The π population of C4 in maleimide from density matrices under an energy cap

Maleimide, C₄H₃NO₂, is the planar ring NH–C(O)–CH–CH–C(O), numbered 1 to 5 in that order, with O6 on C2 and O7 on C5. The ring atoms lie on a circle in the yz plane, with z pointing from its centre to N1 and numbers increasing from +z towards +y, and outside bonds are radial. Its bonds, and their symmetric copies, are N1–C2 = 1.40, C2–C3 = 1.50, C3–C4 = 1.35, C2–O6 = 1.21, N–H = 1.01 and C–H = 1.09 Å. Ĥ is the Coulomb Hamiltonian of 8 π electrons (42 more are frozen) in 7 orbitals: π₁² π₂² π₃² π₄² of Hartree–Fock (RHF) in cc-pVDZ, and the 3 virtual π combinations closest to the STO-3G space. Its rounded integrals define a finite-basis problem, not the continuum one. Energies are in mEh, with totals counted from E(RHF) = −357.433 Eh. The Fock levels are π₁ −644 (30% on N1), π₂ −551 (31% each on O6 and O7), π₃ −433 (54% on N1), π₄ −422 (42% each on C3 and C4), π₅ 111 (21% each on C3 and C4), π₆ 313 (30% each on C2 and C5) and π₇ 340 (28% each on C3 and C4). Percentages are uncertified weights of orbitals on atoms and, below, of vectors in excitations i → a of the RHF determinant (only the largest are listed).

ψ is the lowest of 254 ¹A₁ states (in C₂v), and A is the π population of C4, the number of electrons in its atomic orbital, averaged over its C₂v images. Operators are projected on these states. Atomic orbitals are the valence STO-3G functions, projected on the active orbitals and Löwdin-orthogonalized. Enclose ⟨A⟩ in ψ by semidefinite programs over the 353 elements of the one- and two-electron density matrices, given the electron number N, the spin S and an upper bound U on the energy. Bounds are rounded outwards. Widths are taken from the printed bounds; other table entries, intermediate steps and diagnostics use unrounded values.

The one-electron matrix of A has the rounded eigenvalues 0 (×5), 0.5 (×2). Filling the unrounded ones from either end with 4 pairs gives A₋ = 0 ≤ A ≤ A₊ = 2. Shell by shell, RHF gives 2×0.0502 (π₁) + 2×0.0059 (π₂) + 2×0.0095 (π₃) + 2×0.4154 (π₄) ≈ 0.962. Every state has ⟨O†O⟩ ≥ 0 for O ~ aa (D), a†a† (Q) and a†a (G), and ⟨O†O + OO†⟩ ≥ 0 for aaa (T1) and a†aa (T2). For O ~ a†a that keep its spin and spatial symmetry, the eigenstate ψ also obeys 9 Brillouin equations ⟨[Ĥ, O]⟩ = 0 (B) and, being the lowest, stability, ⟨[O†, [Ĥ, O]]⟩ ≥ 0 (St). So ⟨A⟩ lies between the extremes of A over all density matrices that pass these tests and have ⟨Ĥ⟩ ≤ U; no gap is needed. With U = −75.25, from full CI, verified dual solutions give these intervals, whose widths are in units of 0.00807, the distance from RHF's 0.96214 to the uncertified true 0.97021:
conditions | largest block | seconds | energy ≥ | ⟨A⟩ | width
D and occupations ≤ 2 | 16 | 0.44 | −2379 | [A₋, A₊] | 250
DQ | 16 | 0.61 | −202 | [0.79, 1.37] | 72
DQG | 25 | 1.5 | −81.6 | [0.931, 1.007] | 9.4
DQG + B | 25 | 1.8 | −81.6 | [0.957, 0.986] | 3.6
DQG + T1 + T2 | 172 | 32 | −75.37 | [0.9656, 0.9747] | 1.1
DQG + T1 + T2 + B | 172 | 31 | −75.37 | [0.9691, 0.9712] | 0.26

B removes 62% of the DQG width. It cannot raise the energy bound, since the relaxed set is closed under orbital rotations. T1 and T2 take the distance from that bound to U from 6.35 to 0.12, for which a square-root law predicts a width of 0.076×√(0.12/6.35) ≈ 0.010; it is 0.0091. Keeping occupations between 0 and 2, DQG + B gives [0.937, 0.990] without D, [0.917, 1.013] without Q and [0.86, 1.35] without G.

On states of this N and S, with the squares O†O sorted by O's spin, the DQG certificates read, with rounded multipliers, A − 0.931 ⪰ 0.00338(U − Ĥ) + squares, whose mean in ψ includes 45% from singlet G, 26% from triplet G and 11% from singlet D; and 1.007 − A ⪰ 0.00287(U − Ĥ) + squares, whose mean in ψ includes 50% from singlet G, 17% from triplet G and 14% from singlet Q. DQG's extreme one-electron density matrices (uncertified) differ most in:
element | of A | at the minimum | in ψ | at the maximum
π₄–π₆ | 0.102 | −0.105 | 0.035 | 0.105
π₂–π₅ | 0.035 | 0.042 | 0.051 | 0.137
π₂–π₇ | 0.041 | −0.049 | −0.027 | 0.041
π₁–π₆ | 0.035 | −0.069 | −0.025 | −0.011
The minimum has |⟨[Ĥ, O]⟩| = 140 for the rotation of π₄ into π₆, and a violated doublet T2 condition, led by a†(π₄) a(π₃) a(π₅). The maximum has |⟨[Ĥ, O]⟩| = 100 for the rotation of π₄ into π₆, and a violated doublet T2 condition, led by a†(π₆) a(π₇) a(π₂).

Looser caps give these intervals, beside the extremes over genuine states under the same cap:
cap U | all ¹A₁ states (uncertified) | DQG | DQG + B | DQG + B + St
none | – | [A₋, A₊] | [0.05, 2.00] | [0.41, 1.61]
0 (RHF) | [0.81, 1.10] | [0.79, 1.13] | [0.87, 1.07] | [0.87, 1.07]
−71.3 (CISD) | [0.941, 0.996] | [0.919, 1.017] | [0.952, 0.991] | [0.952, 0.991]
−75.25 (full CI) | [0.9690, 0.9714] | [0.931, 1.007] | [0.957, 0.986] | [0.957, 0.986]

Under the RHF and CISD caps, DQG + B gives a narrower interval than perfect knowledge of which density matrices belong to states would. With no cap, B and St leave 60% of DQG's interval, and B alone 98%. The RHF value, 0.96214, is first excluded by DQG + T1 + T2, and DQG + T1 + T2 + B proves that correlation in this space raises ⟨A⟩ by 0.0069 to 0.0091.